Rydberg blockade on a 34-site patch of the kagome lattice, at detuning Δ = 0

34 atoms sit on a triangular grid of spacing 1 (dots are empty):
   1   .   2   .   3   .   .
 .   4   5   6   7   8   9
   .  10   .  11   .  12   .
13  14  15  16  17  18  19
  20   .  21   .  22   .  23
24  25  26  27  28  29  30
   .  31   .  32   .   .   .
 .  33  34   .   .   .   .
A radius of 2.3 blockades 165 pairs. No such pair may be doubly excited. In units of half the Rabi frequency, H = −Σ σˣᵢ − Δk on the allowed configurations, where k counts excited atoms and Δ = 0. Bound the lowest energy E₀.

Bounds, including those on Hψ/ψ, ⟨k⟩ and the cliques' levels, are rounded outwards (lower ones down, upper ones up). Widths come from the printed bounds.

Keeping the blockade only inside the cliques {1,2,4,5,10}, {3,7,8,9,12}, {6,11,15,16,17}, {13,14,20,24,25}, {18,19,22,23,29,30}, {21,26,27,28,32}, {31,33,34} enlarges the space, which can only lower the energy. Each clique is then a superatom whose drive grows as √size, with lowest level −√6 > −2.45, −√5 > −2.237 and −√3 > −1.733, so E₀ ≥ −2.45 − 5×2.237 − 1.733 = −15.368.

Off-diagonal elements are ≤ 0, so E₀ ≥ min Hψ/ψ for any ψ > 0 (Barta). The N(k) configurations with k excitations leave at most F(k) atoms free to be excited. Take ψ = 0.45ᵏ. Then Hψ/ψ (last column) is lowest for an excited set that leaves the most free:
k | N | such a set | its free atoms | F | −k/0.45 − 0.45F ≥
0 | 1 | {} | {1…34} | 34 | −15.3
1 | 34 | {1} | {3,6,7,8,9,11…34} | 29 | −15.28
2 | 396 | {1,13} | {3,6,7,8,9,11,12,16,17,18,19,21,22,23,26…34} | 23 | −14.8
3 | 1977 | {1,13,33} | {3,6,7,8,9,11,12,16,17,18,19,21,22,23,27,28,29,30,32} | 19 | −15.22
4 | 4355 | {1,6,9,23} | {13,14,20,21,24…28,31,32,33,34} | 13 | −14.74
5 | 4080 | {1,13,30,32,33} | {3,6,7,8,9,11,12,16,17} | 9 | −15.17
6 | 1497 | {1,6,9,13,23,33} | {21,27,28,32} | 4 | −15.14
7 | 142 | {1,3,13,16,19,32,33} | {} | 0 | −15.56
So this ψ gives E₀ ≥ −15.56. From above, ψ = 0.4ᵏ weights the rows by N×0.16ᵏ ≈ 1, 5.44, 10.1, 8.10, 2.85, 0.428, 0.0251, 0.000381. The unrounded weights give ⟨k⟩ ≥ 2.277, so E₀ ≤ −(2/0.4)⟨k⟩ ≤ −11.38.

Now let ψ be any function of k. Barta gives E₀ ≥ −15.01 if every ratio r(k) = ψ(k+1)/ψ(k) has F(k)r(k) ≤ 15.01 − k/r(k−1). Rounding each down:
  r(0) = 15.01/34 → 0.4414
  r(1) = (15.01 − 1/0.4414)/29 → 0.4394
  r(2) = (15.01 − 2/0.4394)/23 → 0.4547
  r(3) = (15.01 − 3/0.4547)/19 → 0.4427
  r(4) = (15.01 − 4/0.4427)/13 → 0.4595
  r(5) = (15.01 − 5/0.4595)/9 → 0.4587
  r(6) = (15.01 − 6/0.4587)/4 → 0.4823
and finally 15.01 − 7/0.4823 ≈ 0.50 ≥ 0. This is a tridiagonal eigenproblem with squared off-diagonals (k+1)F(k) = 34, 58, 69, 76, 65, 54, 28. Rayleigh's upper bound replaces F(k) by its mean (k+1)N(k+1)/N(k), giving 34, 2²×396/34 ≈ 46.6, 3²×1977/396 ≈ 44.9, 4²×4355/1977 ≈ 35.2, 5²×4080/4355 ≈ 23.4, 6²×1497/4080 ≈ 13.2, 7²×142/1497 ≈ 4.65.

Barta's and Rayleigh's bounds, each optimized separately, with parameters counted after symmetry and widths relative to the 11.81 that driving provably gains:
  ψ(k), from the two tridiagonal eigenvalues (7 parameters): [−15.0063, −11.4340], 30%
  a factor per excited atom (34 parameters, 0.4 s): [−14.7694, −11.7438], 26%
  × a function of k (40 parameters, 1 s): [−13.3914, −11.7607], 14%
  × a factor per free atom (73 parameters, 3 s): [−12.1576, −11.8065], 3.0%
  eigenvector (all 12,482 configurations): [−11.8101, −11.8100]

Eigenvectors also give E₀ ≥ −11.2071 at Δ = −0.25 and −12.4681 at 0.25. By concavity in Δ, the ground state's ⟨k⟩ lies between 4(11.81 − 11.2071) = 2.4116 and 4(12.4681 − 11.81) = 2.6324.